Stark shift of hydroxylamine at 50 kV/cm

Treat hydroxylamine (SMILES NO), with the dihedral (lone pair)–N–O–H near 0°, as a rigid rotor with principal axes a, b and c, ignoring nuclear spin and any torsion or inversion (whose tunnelling can average away a component of a real dipole). Its calculated dipole (B3LYP/def2-SVPD) is 0.62 D along the a axis and 0.04 D along the c axis. With no angular momentum about the field, a state is a function of the field's direction n = (x, y, z) in the frame (a, b, c). In GHz, with its rounded rotational constants, a coupling of 0.5034 per D·kV/cm and L = −i n×∇ on the unit sphere,

H = 191.4 L_x² + 25.69 L_y² + 25.68 L_z² − 15.6x − z.

Bound its lowest eigenvalue E, and how well 50 kV/cm orients the dipole. All claims are about this model, not about experiment.

Bounds, including derived ones and any figure marked "at least", are rounded outwards (lower ones down, upper ones up), and the field term's minimum is rounded down. Gaps and percentages come from the printed bounds.

The field term alone gives E ≥ −15.6321. To use the kinetic energy, take Barta's bound E ≥ min Hψ/ψ with ψ = exp(k·n). The linear part of this local energy is (51.37k_x − 15.6)x + (217.09k_z − 1)z, when k_y = 0, and the rest is −191.4(n×k)_x² − 25.69(n×k)_y² − 25.68(n×k)_z². Cancelling the linear part, with k ≈ (0.304, 0, 0.00461), proves E ≥ −2.373. The better choice k = (0.28, 0, 0.0045) has

Hψ/ψ ≈ −1.2164x − 0.0231z − 0.0005x² + 0.0647xz − 2.0172y² − 2.0141z².

Add 2.018(x² + y² + z² − 1), which is zero, and complete the squares:

2.017(x + 0.01604z − 0.3015)² + 0.0008121y² + 0.003385(z − 0.5286)² − 2.2023.

Done in exact fractions, this gives E ≥ −2.203.

From above, k = (0.297, 0, 0.005) has |⟨n⟩| = coth 2|k| − 1/(2|k|) = 0.1935199, with |k| = 0.2970421, and energy (0.1935199/0.2970421)(25.685·0.297² + 108.545·0.005² − 15.6·0.297 − 0.005). Hence E ≤ −1.5439.

For a convergent ladder, keep the spherical harmonics up to J, and within the rest replace the field term by its minimum, about −15.6321. That lowers H and leaves only shell J + 1 coupled; higher shells lie above 25.68(J + 2)(J + 3) − 15.6321. At J = 0 the coupled levels solve E = −15.6²/[3(35.74 − E)] − 1²/[3(201.46 − E)], the rest of shell 1 lies at 201.45, and the bound is the least of all these.

J | lower | Ritz (upper) | gap/|E| | time
0 | −2.2 | 0 | 142% | 5 ms
1 | −1.549 | −1.534 | 0.97% | 5 ms
2 | −1.546707 | −1.546690 | 0.0011% | 5 ms
3 | −1.5467058 | −1.5467057 | 6.5×10⁻⁶% | 6 ms

So the exponentials miss E by 42% from below and 0.18% from above, and the ladder passes them at J = 0 and J = 2. Second-order perturbation theory, −(15.6²/51.37 + 1²/217.09)/3 = −1.5807, is too low by at least 0.033. Harmonic libration about the field, with quanta 28.34 and 28.71, gives half their sum less 15.6321, or 12.893, too high by at least 14. Taken alone, the dipole along a gives [−1.5453, −1.5452] and the dipole along c gives [−0.0015355, −0.0015354]; their sum is too low by at least 2.9×10⁻⁵.

E is concave in the field, and its slope against the relative field is −√(15.6² + 1²)⟨cos⟩, for the angle between dipole and field. At 49.5 and 50.5 kV/cm it is at least −1.51656 and −1.57714, against at most −1.5467 midway. So (−1.51656 + 1.5467)/0.01 ≤ √(15.6² + 1²)⟨cos⟩ ≤ (−1.5467 + 1.57714)/0.01, and for hydroxylamine ⟨cos⟩ lies in [0.1928, 0.1948]. The last Ritz state has ⟨n⟩ = (0.194, 0, 0.003), uncertified, for a dipole along (0.998, 0, 0.064). The next eigenvalue of this H, 51.37 above E without a field, lies in [52.28192, 52.28193] by the last row's matrices, which is 53.8286 to 53.8287 above it.

Gaps and ratios use the printed bounds unless stated. Intermediate decimals and uncertified values are each rounded from full precision, but the libration estimate uses the printed ones. The comparisons with E use the table's best bounds, which are tighter than the worked exponentials'.